Inner projections for two particles on a sphere, with Rydberg-dressed repulsion

Two spin-½ fermions on the surface of a sphere in ℝ³ have H = −½(∇₁² + ∇₂²) + V, with V = 30/(1 + r⁶) along the chord r, for unit radius. E is the second level of symmetry ¹S, whose states are functions of r alone.

Bounds are rounded outwards (lower ones down, upper ones up). Gaps come from the printed numbers.

Write the state as f(r) times the free state with orbital momenta 0 and 0. On f, H = K + V, and means ⟨…⟩ have the weight r on [0, 2]. Here Krᵏ = ¼k(k + 2) rᵏ − k² rᵏ⁻², so Kr² = −4 + 2r², Kr³ = −9r + (15/4)r³ and Kr⁴ = −16r² + 6r⁴. Its levels are 0, 2, 6, 12, 20, … ⟨Krᵏ⟩ = 0 and ⟨r⟩ = 4/3 give ⟨r²⟩ = 2, ⟨r³⟩ = 16/5, ⟨r⁴⟩ = 16/3, ⟨r⁵⟩ = 64/7, ⟨r⁶⟩ = 16, ⟨r⁷⟩ = 256/9, ⟨r⁸⟩ = 256/5, ⟨r⁹⟩ = 1024/11, ⟨r¹⁰⟩ = 512/3, ⟨r¹¹⟩ = 4096/13, ⟨r¹²⟩ = 4096/7, ⟨r¹³⟩ = 16384/15 and ⟨r¹⁴⟩ = 2048.

Schwarz's inequality gives V ≥ |g⟩⟨g|/⟨g²/V⟩ for any g. Choosing g = (K − ε)f makes this weaker repulsion solvable: it lifts as many of K's levels above ε as the quadratic form G = ⟨fg⟩ + ⟨g²/V⟩ has negative directions. Try f = 1 − (1/2)r², with Kf = 2 − r² and 1/V = (1 + r⁶)/30:
⟨f²⟩ = ⟨1 − r² + (1/4)r⁴⟩ = 1 − 2 + 4/3 = 1/3
⟨(1 + r⁶)f²⟩ = ⟨1 − r² + (1/4)r⁴ + r⁶ − r⁸ + (1/4)r¹⁰⟩ = 39/5.
So G = (13/50)(ε − 2)² − (1/3)(ε − 2), negative from 2.000 to 3.282. Hence E ≥ 3.282.

At ε = 7.72, two of three levels must be lifted:
f = 1 − 1.267r² + 0.5766r³ − 0.02742r⁴
g = −2.652 − 5.1894r + 7.68596r² − 2.289102r³ + 0.0471624r⁴
⟨fg⟩ ≈ −0.5304
⟨g²/V⟩ ≈ 0.2186;
f = 1 − 21.81r² + 37.58r³ − 14.2r⁴
g = 79.52 − 338.22r + 351.9532r² − 149.1926r³ + 24.424r⁴
⟨fg⟩ ≈ −59.912
⟨g²/V⟩ ≈ 59.772.
G ≈ [[−0.3118, −0.00446], [−0.00446, −0.140]] is negative definite, so E ≥ 7.72. Bazley's projection on 2, 3, 4, 8 and 16 of K's eigenfunctions gives 6.000, 7.071, 7.885, 7.96466 and 7.964929818.

Building f from the first n of 1, r², r³, …, with Rayleigh–Ritz in the same, encloses E. Gaps are relative to V's shift of this level, about 5.96.
n | lower | upper | gap | time
3 | 5.99 | 10.44 | 75% | 20 ms
4 | 7.72 | 8.13 | 6.9% | 20 ms
6 | 7.956 | 7.968 | 0.20% | 30 ms
8 | 7.96421 | 7.96505 | 0.014% | 40 ms
12 | 7.964920 | 7.964931 | 0.00018% | 90 ms
16 | 7.96492965 | 7.96492991 | 4.4×10⁻⁶% | 0.14 s
24 | 7.96492989911 | 7.96492989930 | 3.2×10⁻⁹% | 0.33 s
So 7.96492989911 ≤ E ≤ 7.96492989930.